9 repelling beads joined by 13 springs

Classical beads a to i move in a plane. Each of the springs ab, ai, bc, be, bh, cd, ce, cf, de, dg, di, ef, gh has the energy r²/2, and each of the 36 pairs of beads adds 1/r², r being their distance. Springs can cross. Enclose the lowest energy E₀.

Bounds are rounded outwards (lower ones down, upper ones up), the best c down, and energies in other dimensions up. Unless stated otherwise, gaps come from the printed bounds.

For any w > 0, 1/r² ≥ m(w) − wr²/2 with m = √(2w), and equality at w = 2/r⁴. Giving each pair a weight w leaves Σ m(w) plus a quadratic form in the positions, with the matrix Ω = L − L(w), where L is the springs' graph Laplacian and L(w) that of the weights. So Ω ⪰ 0 proves E₀ ≥ Σ m(w).

Equal weights. The degrees are 2, 4, 4, 4, 4, 2, 2, 2, 2, and det(λ − L) = λ(λ − 1)²(λ − 2)(λ − 3)²(λ − 5)²(λ − 6). Its lowest nonzero root, 1, must cover the eigenvalue 9w of L(w), so w = 0.1111 (rounded down) and E₀ ≥ 16.96.

Paths. There are 13, 17, 6 pairs at graph distances D = 1, 2, 3. Try w = c/D⁴. By Cauchy–Schwarz a pair's r² is at most D times the sum of r² along a shortest path, so it loads each spring there by c/D³, shared equally among such paths. The loads, divided by c, are
ab bh dg di: 1 + 4/8 + 2/27 = 1.5741
bc be cd de: 1 + 3/8 + 1/27 = 1.412
ai gh: 1 + 2/8 + 1/27 = 1.287
cf ef: 1 + 1/8 + 2/27 = 1.1991
ce: 1
Loads up to 1 keep Ω ⪰ 0, so c ≈ 0.6353. The unrounded c gives m ≈ 1.1272, 0.2818, 0.1252 and E₀ ≥ 20.19. Testing Ω directly allows c = 0.7409, for 21.80.

Free weights. E is convex in the Gram matrix of the beads, so its minimum in 8 dimensions is easy to find, and its unrounded distances give the best w, here rounded down.
pairs | D | r | w | m | r in 2D
ab bh dg di | 1 | 1.420 | 0.491 | 0.9910 | 1.35–1.84
ai gh | 1 | 1.309 | 0.681 | 1.1670 | 1.20
bc be cd de | 1 | 1.366 | 0.575 | 1.0724 | 1.15–1.59
ce | 1 | 1.094 | 1.39 | 1.6673 | 1.02
cf ef | 1 | 1.273 | 0.761 | 1.2337 | 1.26
ac ae cg ch ci eg eh ei | 2 | 2.271 | 0.0751 | 0.3876 | 2.23–2.91
ad bg bi dh | 2 | 2.039 | 0.115 | 0.4796 | 1.33–2.42
ah gi | 2 | 2.303 | 0.0711 | 0.3771 | 2.49
bd | 2 | 1.636 | 0.279 | 0.7470 | 1.17
bf df | 2 | 2.250 | 0.0779 | 0.3947 | 2.37
af fg fh fi | 3 | 3.199 | 0.019 | 0.1949 | 3.48–3.69
ag hi | 3 | 2.649 | 0.0406 | 0.2850 | 1.38–3.45
Ω has the diagonal 0.432, 1.281, 0.399, 1.281, 0.399, 0.246, 0.432, 0.432, 0.432, and exact elimination finds only the positive pivots 0.432, 0.682, 0.219, 0.735, 0.02, 0.001, 0.006, 0.001. So E₀ ≥ 23.38. Weights of 14 digits (<0.01 s) give 23.39, and with the best of 150 descents in 2D,
23.39 ≤ E₀ ≤ 25.23.

Relative to the upper bound, the gap is 33% with equal weights, 20% with paths, 14% with the best c and 7.3% with free weights. The relaxed optimum spans 4 dimensions (numerically), with Σx² = 8.79, 5.30, 3.05, 0.599 along its principal axes. The trial has Σx² = 12.5, 8.11. Of the gap, from unrounded values, 8.0% is the quadratic form Ω, and the tangents lose 92.0%, led by the rows of ad (23.2%), ag (17.4%) and ab (15.7%). The best energies found in 1D (39.14) and in 3D (23.49) obey the same bound.